From DQ towards DQG, one inequality at a time: the pentalene radical cation (C₈H₆⁺), (7e, 8o)

The model geometry is planar D2h, with these bond lengths in Å: C1–C2, C1–C8, C4–C5, C5–C6 1.41; C2–C3, C3–C4, C6–C7, C7–C8 1.40; C3–C7 1.49; C1–H1, C5–H4 1.08; C2–H2, C4–H3, C6–H5, C8–H6 1.08. Angles: C1–C2–C3 107°, H2–C2–C3 127°. H is the Coulomb Hamiltonian of 7 electrons in the 8 natural orbitals of a ²B₃u CASSCF/6-31G solution, with 23 inner orbitals (8 ag, 4 b₃g, 6 b₁u, 5 b₂u) kept full. This finite model is defined by its integrals in double precision, and its lower bounds say nothing about the continuum.

Orbitals (D2h labels; main atomic weights):
1 (b₃u): π(C–C); C2/C4/C6/C8 2p 42%, C3/C7 2p 41%
2 (b₂g): π(C–C); C2/C4/C6/C8 2p 52%, C1/C5 2p 48%
3 (b₁g): π(C–C); C2/C4/C6/C8 2p 64%, C3/C7 2p 36%
4 (b₃u): π(C3–C7); C1/C5 2p 55%, C3/C7 2p 41%
5 (au): nonbonding π; C2/C4/C6/C8 2p 100%
6 (b₂g): π*(C–C); C1/C5 2p 52%, C2/C4/C6/C8 2p 47%
7 (b₃u): π*(C–C); C2/C4/C6/C8 2p 56%, C1/C5 2p 27%
8 (b₁g): π*(C–C); C3/C7 2p 63%, C2/C4/C6/C8 2p 36%

The determinant Φ with occupations |22210000⟩ and unpaired spins up lies at −305.9863 hartree. E is H's lowest doublet eigenvalue, in millihartree (mEh) from there, and −E will be called the correlation energy. Starting from the DQ lower bound, how much does each short violated inequality of type G buy?

Energy bounds are rounded outwards (lower ones down, upper ones up). The gaps and percentages that follow come from the printed numbers.

⟨H⟩ is linear in the one- and two-electron density matrices (the moments), so its minimum under conditions that every state obeys is a lower bound, here certified in interval arithmetic. The minimizing moments are called the optimum. With annihilators a, occupations n = a†a and their total N, ⟨B†B⟩ ≥ 0 for any linear combination B of monomials aa (D), a†a† (Q) or a†a (G). With S_z = S = 1/2, the sum rules are ⟨X(N↑ − 4)⟩ = ⟨X(N↓ − 3)⟩ = ⟨XS₊⟩ = 0 for X = 1 or a†a.

Full CI (594 ²B₃u functions) gives a state Ψ with the leading weights |22210000⟩ 0.820, |22012000⟩ 0.040, |21210100⟩ 0.023, |21111010⟩ 0.016, |21121000⟩ 0.012, |12111100⟩ 0.010 and occupations 1.948, 1.892, 1.836, 1.009, 0.160, 0.067, 0.050, 0.039. Another doublet lies only about 50 mEh higher, so an optimum may resemble a mixture of states more than Ψ. Ψ proves E ≤ −112.0 and is numerically exact, so a lower bound's gap to that is its own slack. DQ gives E ≥ −592.6, a gap of 429% of the correlation energy, and DQG gives E ≥ −145.6 (30%, in 0.9 s). Each step below finds a few monomials that expose a violation in the last optimum, imposes the condition on all their combinations (a small block of its matrix), and minimizes again. Progress is given as a share of the way from DQ to DQG. Moments are uncertified, and those of the DQ optimum include the occupations 1.110, 1.005, 0.958, 1.032, 0.995, 0.944, 0.586, 0.370.

Step 1. The optimum violates G on orbitals 3 [π(C–C)] and 5 [nonbonding π]. For B = a†₅↓a₃↓, B†B = n₃↓(1−n₅↓) = n₃↓ − n₃↓n₅↓ has the mean 0.894 in Ψ, but −0.311 in that optimum. Then E ≥ −592.1, up by 0.5, and 0.1% of the way.

Step 2. The optimum violates G on orbitals 1, 3 [π(C–C)], 5 [nonbonding π] and 6 [π*(C–C)]. Take B₁ = a†₆↑a₅↑ and B₂ = a†₁↓a₃↓.
rounded mean of | Ψ | after step 1
B₁†B₁ = n₅↑(1−n₆↑) = n₅↑ − n₅↑n₆↑ | 0.074 | 0.131
B₂†B₂ = (1−n₁↓)n₃↓ = n₃↓ − n₁↓n₃↓ | 0.030 | 0.104
B₁†B₂ = a†₅↑a₆↑a†₁↓a₃↓ = a†₁↓a†₅↑a₆↑a₃↓ | −0.018 | −0.463
In the last column the cross term's size exceeds the Cauchy–Schwarz limit √(0.131×0.104) = 0.117. For B = B₁ + B₂, ⟨B†B⟩ = 0.131 + 0.104 − 2×0.463 = −0.691, against 0.068 in Ψ. Then E ≥ −592.1, with no visible gain.

Step 3. The optimum violates G on orbitals 2 [π(C–C)], 4 [π(C3–C7)] and 6, 7 [π*(C–C)]. Take B₁ = a†₇↑a₆↑ and B₂ = a†₄↑a₂↑.
rounded mean of | Ψ | after step 2
B₁†B₁ = n₆↑(1−n₇↑) = n₆↑ − n₆↑n₇↑ | 0.042 | 0.243
B₂†B₂ = n₂↑(1−n₄↑) = n₂↑ − n₂↑n₄↑ | 0.039 | −0.090
B₁†B₂ = a†₆↑a₇↑a†₄↑a₂↑ = a†₄↑a†₆↑a₇↑a₂↑ | −0.005 | −0.447
The last column's −0.090 for B₂ is already impossible, and the cross term makes it worse. For B = B₁ + B₂, ⟨B†B⟩ = 0.243 − 0.090 − 2×0.447 = −0.741, against 0.071 in Ψ. Then E ≥ −591.3, up by 0.8, and 0.3% of the way.

Step 4. The optimum violates G on orbitals 3 [π(C–C)] and 5 [nonbonding π]. Take B₁ = a†₅↑a₃↑ and B₂ = a†₃↓a₅↓.
rounded mean of | Ψ | after step 3
B₁†B₁ = n₃↑(1−n₅↑) = n₃↑ − n₃↑n₅↑ | 0.897 | 0.168
B₂†B₂ = (1−n₃↓)n₅↓ = n₅↓ − n₃↓n₅↓ | 0.058 | 0.002
B₁†B₂ = a†₃↑a₅↑a†₃↓a₅↓ = a†₃↑a†₃↓a₅↓a₅↑ | −0.195 | −0.581
In the last column the cross term's size exceeds the Cauchy–Schwarz limit √(0.168×0.002) = 0.018. For B = B₁ + B₂, ⟨B†B⟩ = 0.168 + 0.002 − 2×0.581 = −0.992, against 0.565 in Ψ. Then E ≥ −585.9, up by 5.4, and 1.5% of the way.

Step 5. The optimum violates G on orbitals 1, 3 [π(C–C)], 5 [nonbonding π] and 6 [π*(C–C)]. Take B₁ = a†₆↓a₅↓ and B₂ = a†₁↑a₃↑.
rounded mean of | Ψ | after step 4
B₁†B₁ = n₅↓(1−n₆↓) = n₅↓ − n₅↓n₆↓ | 0.079 | 0.154
B₂†B₂ = (1−n₁↑)n₃↑ = n₃↑ − n₁↑n₃↑ | 0.018 | 0.011
B₁†B₂ = a†₅↓a₆↓a†₁↑a₃↑ = a†₁↑a†₅↓a₆↓a₃↑ | −0.015 | −0.489
In the last column the cross term's size exceeds the Cauchy–Schwarz limit √(0.154×0.011) = 0.041. For B = B₁ + B₂, ⟨B†B⟩ = 0.154 + 0.011 − 2×0.489 = −0.813, against 0.067 in Ψ. Then E ≥ −583.7, up by 2.2, and 2.0% of the way.

Step 6. The optimum violates G on orbitals 1, 2, 3 [π(C–C)] and 5 [nonbonding π]. Take B₁ = a†₃↑a₅↑ and B₂ = a†₁↓a₂↓.
rounded mean of | Ψ | after step 5
B₁†B₁ = (1−n₃↑)n₅↑ = n₅↑ − n₃↑n₅↑ | 0.057 | 0.263
B₂†B₂ = (1−n₁↓)n₂↓ = n₂↓ − n₁↓n₂↓ | 0.030 | −0.040
B₁†B₂ = a†₅↑a₃↑a†₁↓a₂↓ = a†₁↓a†₅↑a₃↑a₂↓ | 0.002 | −0.543
The last column's −0.040 for B₂ is already impossible, and the cross term makes it worse. For B = B₁ + B₂, ⟨B†B⟩ = 0.263 − 0.040 − 2×0.543 = −0.863, against 0.091 in Ψ. Then E ≥ −582.7, up by 1.0, and 2.2% of the way.

Step 7. The optimum violates G on orbitals 2 [π(C–C)], 4 [π(C3–C7)] and 6 [π*(C–C)]. Take B₁ = a†₄↑a₆↑ and B₂ = a†₂↓a₄↓.
rounded mean of | Ψ | after step 6
B₁†B₁ = (1−n₄↑)n₆↑ = n₆↑ − n₄↑n₆↑ | 0.022 | 0.002
B₂†B₂ = (1−n₂↓)n₄↓ = n₄↓ − n₂↓n₄↓ | 0.033 | −0.019
B₁†B₂ = a†₆↑a₄↑a†₂↓a₄↓ = −a†₂↓a†₆↑a₄↓a₄↑ | −0.002 | 0.344
The last column's −0.019 for B₂ is already impossible, and the cross term makes it worse. For B = B₁ − B₂, ⟨B†B⟩ = 0.002 − 0.019 − 2×0.344 = −0.705, against 0.059 in Ψ. Then E ≥ −582.2, up by 0.5, and 2.3% of the way.

Step 8. The optimum violates G on orbitals 4 [π(C3–C7)] and 6, 7 [π*(C–C)]. Take B₁ = a†₇↑a₆↓ and B₂ = a†₆↑a₄↓.
rounded mean of | Ψ | after step 7
B₁†B₁ = n₆↓(1−n₇↑) = n₆↓ − n₆↓n₇↑ | 0.019 | 0.121
B₂†B₂ = n₄↓(1−n₆↑) = n₄↓ − n₄↓n₆↑ | 0.031 | 0.005
B₁†B₂ = a†₆↓a₇↑a†₆↑a₄↓ = a†₆↑a†₆↓a₇↑a₄↓ | 0.004 | −0.466
In the last column the cross term's size exceeds the Cauchy–Schwarz limit √(0.121×0.005) = 0.025. For B = B₁ + B₂, ⟨B†B⟩ = 0.121 + 0.005 − 2×0.466 = −0.806, against 0.058 in Ψ. Then E ≥ −581.2, up by 1.0, and 2.6% of the way.

Step 9. The optimum violates G on orbitals 2 [π(C–C)] and 4 [π(C3–C7)]. Take B₁ = a†₂↓a₄↓ and B₂ = a†₄↑a₂↑.
rounded mean of | Ψ | after step 8
B₁†B₁ = (1−n₂↓)n₄↓ = n₄↓ − n₂↓n₄↓ | 0.033 | 0.181
B₂†B₂ = n₂↑(1−n₄↑) = n₂↑ − n₂↑n₄↑ | 0.039 | 0.086
B₁†B₂ = a†₄↓a₂↓a†₄↑a₂↑ = a†₄↑a†₄↓a₂↓a₂↑ | −0.001 | −0.372
In the last column the cross term's size exceeds the Cauchy–Schwarz limit √(0.181×0.086) = 0.125. For B = B₁ + B₂, ⟨B†B⟩ = 0.181 + 0.086 − 2×0.372 = −0.477, against 0.070 in Ψ. Then E ≥ −580.1, up by 1.1, and 2.8% of the way.

Step 10. The optimum violates G on orbitals 2 [π(C–C)], 5 [nonbonding π] and 6 [π*(C–C)]. Take B₁ = a†₆↑a₅↑ and B₂ = a†₂↑a₅↑.
rounded mean of | Ψ | after step 9
B₁†B₁ = n₅↑(1−n₆↑) = n₅↑ − n₅↑n₆↑ | 0.074 | 0.165
B₂†B₂ = (1−n₂↑)n₅↑ = n₅↑ − n₂↑n₅↑ | 0.016 | 0.094
B₁†B₂ = −n₅↑a†₂↑a₆↑ | 0.004 | −0.358
In the last column the cross term's size exceeds the Cauchy–Schwarz limit √(0.165×0.094) = 0.125. For B = B₁ + B₂, ⟨B†B⟩ = 0.165 + 0.094 − 2×0.358 = −0.457, against 0.098 in Ψ. Then E ≥ −579.6, up by 0.5, and 2.9% of the way.

Some later steps, taken in the same way:
step | type | the block's lowest eigenvalue | E ≥ | of the way | gap over −E
15 | G | −0.17 | −574.6 | 4.0% | 413%
20 | G | −0.15 | −570.3 | 5.0% | 409%
30 | G | −0.22 | −558.8 | 7.6% | 399%
40 | G | −0.19 | −550.6 | 9.4% | 392%

At step 10, withdrawing the block of step 1, 2, 3, 4, 5, 6, 7, 8, 9 or 10 would cost under 0.1, 4.5, 0.5, 6.2, 2.0, 1.6, 2.2, 0.2, 1.4 or 0.5 mEh. After step 40, the whole matrix still has an eigenvalue of −1.7 in G.